Is there a gap in a qubit chain with the move 010 ↔ 100?

Each site of an infinite chain has the states |0⟩, |1⟩, and H = Σhᵢ, where hᵢ acts on 3 consecutive sites as P₁ + P₂, with orthogonal projectors on
P₁: 2|010⟩ − 3|100⟩
P₂: |011⟩
Bound Δ, the infimum of the positive spectrum over all finite defects and domain walls between zero-energy states.

All bounds are rounded outwards (lower ones down, upper ones up). The percentage width comes from the printed bounds.

The moves conserve the count N(1). Up to period 3, the repeating patterns on which no term acts are 0 and 1.

Upper bounds. H maps a finite defect in such patterns only to other shapes and positions of it, and any positive level among these is at least Δ (z is the Bloch phase per step, tried at ±1). A search of hundreds of defects for low levels gave these examples:
- …000 11010 111… and …000 11100 111… form a closed class, which stays in place. On it 13H = [[30,−6], [−6,35]]. Here the lowest level is 2.
- …000 111… cannot move. On it H = 1.
- …000 1 000… only hops, in steps of 1. On it 13H = 13 − 6z − 6z⁻¹. At z = 1 this is 1/13.

On 4 sites, h₁+h₂ splits the strings on which it acts into connected classes:
0010 0100 1000: [[4,−6,0], [−6,13,−6], [0,−6,9]]/13, eigenvalues 0, 7/13, 19/13
0011 (and 3 more with this spectrum): 1
0101 1001 (and 1 more with this spectrum): [[4,−6], [−6,9]]/13, eigenvalues 0, 1

On 5 sites, h₁+h₂+h₃ has these classes:
00010 00100 01000 10000: [[4,−6,0,0], [−6,13,−6,0], [0,−6,13,−6], [0,0,−6,9]]/13, characteristic polynomial x(x − 1)(169x² − 338x + 97), eigenvalues 0, (13 − 6√2)/13, 1, (13 + 6√2)/13
00011 (and 8 more with this spectrum): 1
00101 01001 10001: [[4,−6,0], [−6,13,−6], [0,−6,9]]/13, eigenvalues 0, 7/13, 19/13
01010 01100 10010 10100 11000: [[8,−6,−6,0,0], [−6,22,0,0,0], [−6,0,13,−6,0], [0,0,−6,13,−6], [0,0,0,−6,9]]/13, eigenvalues 0.0856, 0.386, 1, 1.61, …
01011 10011: [[17,−6], [−6,22]]/13, eigenvalues 1, 2
10101 11001 (and 1 more with this spectrum): [[4,−6], [−6,9]]/13, eigenvalues 0, 1

Lower bounds. Let εₘ be the least nonzero level of m consecutive terms with open ends. Terms more than 2 apart commute, so their products are ≥ 0, and ‖h‖ ≤ 1. Squaring the block and adding its translates, as Knabe did, then gives Δ ≥ (mεₘ − 2²)/(m − 2), which no length below makes positive. More flexibly, a semidefinite program makes Σᵢⱼhᵢhⱼ/(m − |i − j|) − γΣhᵢ/m + Y⊗1 − 1⊗Y ≥ 0 on the block, where Y acts on the excited states of m − 1 terms, within each class of strings that they connect. Over all translates Y cancels and only distant products are missing, so H² ≥ γH and Δ ≥ γ.
m | largest matrix | εₘ ≥ | in the class of | unknowns in Y | γ | seconds
3 | 5 | 0.0855 | 01010 | 9 | fails (≈ −0.50) | 0.03
4 | 9 | 0.0855 | 010101 | 38 | fails (≈ −0.34) | 0.05
5 | 14 | 0.0855 | 1010101 | 127 | 0.0769230 | 0.3
6 | 28 | 0.0825 | 00001010 | – | not run | 0.05
7 | 48 | 0.0791 | 000001010 | – | not run | 0.08
8 | 90 | 0.0768 | 0000001010 | – | not run | 0.1
9 | 165 | 0.0753 | 00000001010 | – | not run | 0.5

What mattered at m = 5. Each version of that inequality is limited by a worst block state (uncertified), whose products at distance 0, 1, … add up to about the best γ, in units of its energy. With Y = 0 it has ≈0, 25, 25, 25, 25% of its energy on successive terms (averaged over degenerate states), whereas Y forces equal shares.
version | % of its energy in the leading parts of h | products by distance | γ
Y = 0 | P₁: 61, P₂: 39 | 1.000, −0.017, −1.500, ≈0, ≈0 | none
no products beyond distance 2 | P₁: 100 | 1.0000, −0.9231, ≈0 | 0.0769230
full | P₁: 100 | 1.0000, −0.9231, ≈0, ≈0, ≈0 | 0.0769230

So 0.0769230 ≤ Δ ≤ 1/13, a width of under 0.001% of the upper bound.